14 spin-polarized fermions on Haldane's sphere at 2l = 25 with Gaussian repulsion in graphene's n = 1 level

N = 14 spin-polarized fermions share the 26 orbitals of one Landau level on a sphere, a finite shell with l = 25/2. That is the value 2l = 2 N − 3 of the Moore–Read ν = 1/2 state. With n_m the number of pairs of angular momentum 2l − m (m odd), and Haldane's pseudopotentials V_m as coefficients,
H = 0.671 n₁ + 0.506 n₃ + 0.386 n₅ + 0.299 n₇ + 0.236 n₉ + 0.19 n₁₁ + 0.156 n₁₃ + 0.132 n₁₅ + 0.114 n₁₇ + 0.101 n₁₉ + 0.093 n₂₁ + 0.088 n₂₃ + 0.086 n₂₅.
These are the rounded values for exp(−r²/18) in graphene's n = 1 level (equal parts of n = 0 and n = 1), with r the chord in magnetic lengths ℓ and radius √12. There is no neutralizing background. Bound the ground-state energy E.

Bounds are rounded outwards (lower ones down, upper ones up), and the certificate's constant down. Gaps come from the printed numbers, and the shares of the excess are rounded to sum to 100%.

The 13 numbers n_m ≥ 0 sum to 91. Spread evenly over the pair states they give 29.994, the mean energy of all 9,657,700 states. The occupations 00111111100000000111111100 of the L_z orbitals give E ≤ 28.756. An unrestricted determinant (0.3 s) gives E ≤ 28.684. The best vector in 194,668 occupation states (50 s) gives E ≤ 28.426. Gaps to the best upper bound are given as shares of the 1.568 gained below that mean.

Minimizing ⟨H⟩ over mean n_m, under conditions that every state obeys, bounds E from below. The rank-k density multipole has the square G_k = 14 + 2 Σ R_k(m) n_m ≥ 0, where the 6j symbol in R_k(m) = 26(−1)^m{25/2 25/2 25−m; 25/2 25/2 k} makes it a polynomial in x = (25 − m)(26 − m)/337.5 − 1: R₁ = x, R₂ = (675 x² + 2 x − 225)/448. The twelve holes form h_m = n_m − (1/13) w_m ≥ 0 pairs in a channel of w_m states, so n₁ ≥ 49/13, n₃ ≥ 45/13, n₅ ≥ 41/13 and so on.
With G₁ alone, the minimum 24.714 has n₇ = 51.4 and n₉ = 39.6, where R₁ ≈ 0.013, −0.194 and G₁ = 0. Dually, with rounded multipliers, every V_m ≥ 0.2949 + 0.3038 R₁, and Σ R_k n_m ≥ −7, so E ≥ 91·0.2949 − 7·0.3038 ≥ 24.709.
With G₁ and G₂ alone, the minimum 27.832 has n₅ = 795/13, n₇ ≈ 7.79 and n₂₅ = 419/19, where R₂ ≈ −0.411, −0.502, 1.000 and G₁ = G₂ = 0. Dually, again with rounded multipliers, every V_m ≥ 0.3389 + 0.3416 R₁ + 0.0887 R₂, so E ≥ 91·0.3389 − 7·0.4303 ≥ 27.827.
With G₁, …, G₃ alone, the minimum 28.352 has n₃ ≈ 32.28, n₅ ≈ 14.43, n₁₃ ≈ 35.93 and n₁₉ ≈ 8.36, where R₃ ≈ −0.442, −0.340, 0.423, −0.360 and G₁ = G₂ = G₃ = 0.
With G₁, …, G₄ alone, the minimum 28.360 has n₁ ≈ 8.64, n₃ ≈ 4.67, n₅ ≈ 37.89, n₁₃ ≈ 28.18 and n₁₉ ≈ 11.61, where R₄ ≈ −0.277, −0.315, 0.152, −0.341, 0.062 and G₁ = G₂ = G₃ = G₄ = 0.
Each row gives the bound, and the multipole that its minimum violates most, both from unrounded n_m.
conditions | E ≥ | gap | worst multipole | time
G_k, k ≤ 1 | 24.714 | 237% | G₂ = −73 | <1 ms
G_k, k ≤ 2 | 27.832 | 38% | G₃ = −72 | <1 ms
G_k, k ≤ 3 | 28.352 | 4.7% | G₄ = −25 | 1 ms
G_k, k ≤ 4 | 28.360 | 4.2% | G₁₃ = −23 | 2 ms
G_k, k ≤ 5 | 28.360 | 4.2% | G₁₃ = −23 | 2 ms
G_k, k ≤ 6 | 28.360 | 4.2% | G₁₃ = −23 | 2 ms
G_k, k ≤ 8 | 28.361 | 4.1% | G₁₃ = −11 | 3 ms
G_k, k ≤ 10 | 28.362 | 4.1% | G₁₃ = −10 | 4 ms
G_k, k ≤ 12 | 28.362 | 4.1% | G₁₃ = −10 | 4 ms
G_k, k ≤ 16 | 28.366 | 3.8% | G₁₇ = −5.5 | 7 ms
G_k, k ≤ 20 | 28.367 | 3.8% | all ≥ 0 | 10 ms
all G_k, holes | 28.368 | 3.7% | all ≥ 0 | 20 ms
Onsager's choice, subtracting the potential's own multipole expansion, gives 28.339 (gap 5.5%).

A rounded certificate for the full linear program subtracts
0.17823 G₁ + 0.05407 G₂ + 0.00789 G₃ + 0.00014 G₄ + 0.00018 G₁₁ + 0.00044 G₁₃ + 0.00022 G₁₇ + 0.00047 h₉ + 0.00029 h₂₁ + 0.00042 h₂₃ + 0.00267 h₂₅
from H, leaving the constant −3.37462 and pair energies ≥ 0.34882. So E ≥ 91·0.34882 − 3.37462 ≥ 28.368. The best trial state's excess of 0.058 over that sits, by unrounded values, in G₂ (42%), G₃ (38%), h₉ (5%) and G₁₃ (4%), with the other 11% in smaller terms.

For cubic O, O†O + OO† has no three-body part, so it constrains the n_m too. Its positivity for O = a†a†a† (T1: 33 blocks up to 4×4, 70 ms) gives 28.377 (gap 3.1%). Adding O = a†a†a (T2: 37 blocks up to 13×13, 0.2 s) gives 28.403 (gap 1.5%). In all, 28.403 ≤ E ≤ 28.426, with the lower bound from the run with T2, whose own certificate isn't printed.

The mean n_m for m ≤ 19 at each optimum, and the structure factor from all the unrounded n_m (uncertified):
m | x | spread evenly | linear program | + T1, T2 | best trial
1 | 0.78 | 13.72 | 6.29 | 7.92 | 8.36
3 | 0.50 | 12.60 | 16.70 | 15.28 | 14.45
5 | 0.24 | 11.48 | 16.28 | 13.02 | 13.66
7 | 0.01 | 10.36 | 12.94 | 11.31 | 11.04
9 | −0.19 | 9.24 | 2.54 | 9.55 | 9.11
11 | −0.38 | 8.12 | 2.23 | 7.97 | 7.99
13 | −0.54 | 7.00 | 15.99 | 6.77 | 7.07
15 | −0.67 | 5.88 | 4.60 | 5.70 | 6.07
17 | −0.79 | 4.76 | 5.64 | 4.85 | 4.97
19 | −0.88 | 3.64 | 6.63 | 3.94 | 3.83
G_k/14 for k = 1, …, 12, linear program: 0, 0, 0, 0, 2.04, 1.05, 0.45, 0.73, 1.28, 0.14, 0, 1.04.
+ T1, T2: 0.00, 0.01, 0.12, 0.75, 0.91, 0.94, 0.89, 0.72, 0.59, 0.48, 0.42, 0.40.
Best trial: 0.00, 0.03, 0.20, 0.69, 0.96, 0.90, 0.76, 0.68, 0.61, 0.54, 0.47, 0.42.

Adding ⟨H⟩ ≤ 28.427 (just above the upper bound) and extremizing each quantity proves that every ground state has 6.53 ≤ ⟨n₁⟩ ≤ 10.37, 9.06 ≤ ⟨n₃⟩ ≤ 19.57, 6.12 ≤ ⟨G₅⟩ ≤ 19.65 and G₁ ≤ 0.137. As L(L + 1) = 168.75 G₁, its angular momentum is L ≤ 4, out of a possible 84.